Lower bounds from spin-reflection positivity for a C₁₂H₁₀ non-Kekulé diradical with one square and one hexagon in the Hubbard model

The molecule is C₁₂H₁₀, with the SMILES [CH2]C1=CC(c2ccccc2[CH2])=C1. Its 12 carbons, numbered in that order, have one π orbital each, and the 13 bonds are 1–2–…–11, 2–12, 4–12 and 5–10. The Hamiltonian is H = −t Σ hᵢⱼ + U Σ nᵢ↑nᵢ↓, where hᵢⱼ = Σσ (c†ᵢσ cⱼσ + h.c.) hops along a bond. Here t = 1 and U = 2, so energies are in units of t.

E(M) is the lowest energy of this finite lattice model with 12 π electrons and Sᶻ = M, that is, with total spin at least M. We certify these energies and the spin gap.

Bounds are rounded outwards (lower ones down, upper ones up), unless marked ≈. Differences and percentages come from the printed numbers, and errors marked < are rounded up.

Atoms 1, 3, 5, 7, 9, 11 and 12 form one sublattice, against five in the other, and we start from half the difference, M = 1. Exchange particles and holes for the down spins, with a sign on one sublattice. A state becomes a 792×792 matrix W, indexed by the occupations a of seven up electrons and b of seven down holes. H acts as L(W) = TW + WT + D∘W, where T is the spinless hopping, ∘ multiplies entries, and D(a, b) = 14 − 2a·b. The cross term is minus a Gram matrix.

Replacing a Hermitian W by |W| can't raise that term and changes no other, so some lowest state has W₀ ⪰ 0 (Lieb). If W ≻ 0 and L(W) ⪰ eW, then E(1) tr(W₀W) = tr(W₀L(W)) ≥ e tr(W₀W). This matrix form of Barta's bound needs only 792×792 factorizations for 627,264 amplitudes. The Hückel levels are ±2.390, ±1.994, ±1.273, ±1.162, ±0.585 and 0 (twice). W = 1 has L(W) = 2T, so the lowest seven give e ≈ 2×(−7.404) = −14.808. The best determinant found gives −9.44329 and a converged Lanczos vector −10.07345. Errors below are measured from the latter, as shares of the correlation energy between the two, 0.63016.

The matrix exp(−βT) is a projected spin-density-wave state, and multiplying its entries by exp(−gD), a Gutzwiller factor, keeps it positive. With tr W² = 1 and δ = 10⁻⁷ added to the diagonal, the largest e and the Rayleigh quotient bracket E(1) (a dash is below −100):

β | g = 0 | g = 0.05 | g = 0.1 | g = 0.2 | g = 0.3
0.3 | [−11.9, −6.2] | [−12.1, −5.9] | [−12.3, −5.5] | [−12.6, −4.7] | [−12.9, −4.0]
0.5 | [−11.01, −8.1] | [−11.2, −7.8] | [−11.4, −7.5] | [−11.8, −6.8] | [−12.1, −5.9]
0.7 | [−27, −8.9] | [−11.4, −8.8] | [−10.80, −8.6] | [−11.2, −8.0] | [−11.6, −7.3]
1.5 | [–, −9.37] | [−45, −9.61] | [−19.4, −9.75] | [−10.64, −9.71] | [−10.87, −9.30]
3 | [–, −9.29] | [−61, −9.61] | [−31, −9.83] | [−22, −9.96] | [−18.5, −9.71]
10 | [–, −9.22] | [–, −9.55] | [–, −9.78] | [−86, −9.94] | [−65, −9.72]

The best lower bound here, at β = 1.5 and g = 0.2, errs by 90%, and the best upper bound, at β = 3 and g = 0.2, by 18%. The latter state's own lower bound is worse than that of W = 1. Lanczos vectors grown from W = 1 needn't be positive, so δ is tuned for their lower bounds.

steps | least eigenvalue of W | δ | E(1) ≥ | error | E(1) ≤ | error
4 | −0.03 | 0.1 | −12.23 | 342% | −7.944 | 338%
8 | −0.01 | 0.1 | −10.80 | 115% | −9.693 | 60%
12 | −0.01 | 0.3 | −12.43 | 374% | −10.012 | 9.8%
16 | −0.01 | 0.1 | −12.80 | 433% | −10.0682 | 0.83%
24 | −9×10⁻⁵ | 0.001 | −10.56 | 77% | −10.07340 | 0.0079%
32 | −5×10⁻⁶ | 3×10⁻⁴ | −10.65 | 91% | −10.07345 | <0.002%

After 90 Lanczos steps, W's eigenvalues begin 0.913, 0.210, 0.170, 0.129 and 0.120, and 12 of the 792 are below 10⁻⁷. With δ = 10⁻⁹ it proves −10.07347 ≤ E(1) ≤ −10.07345, in 10 s. Other sectors go the same way.

M | size of W | free electrons | E(M) ≥ | E(M) ≤ | E(M) − E(M − 1)
0 | 924 | −14.808 | −10.0735 | −10.0734 | –
1 | 792 | −14.808 | −10.0735 | −10.0734 | [−0.0001, 0.0001]
2 | 495 | −13.638 | −9.2766 | −9.2765 | [0.7968, 0.7970]
3 | 220 | −11.314 | −7.7123 | −7.7122 | [1.5642, 1.5644]
4 | 66 | −8.768 | −5.9252 | −5.9250 | [1.7870, 1.7873]
5 | 12 | −4.780 | −3.2266 | −3.2265 | [2.6984, 2.6987]
6 | 1 | 0.000 | 0.0000 | 0.0000 | [3.2265, 3.2266]

So E(1) belongs to a triplet, no state lies more than 0.0001 below it, and the lowest state of higher spin is 0.7968 to 0.7970 above it, against 1.170 for free electrons.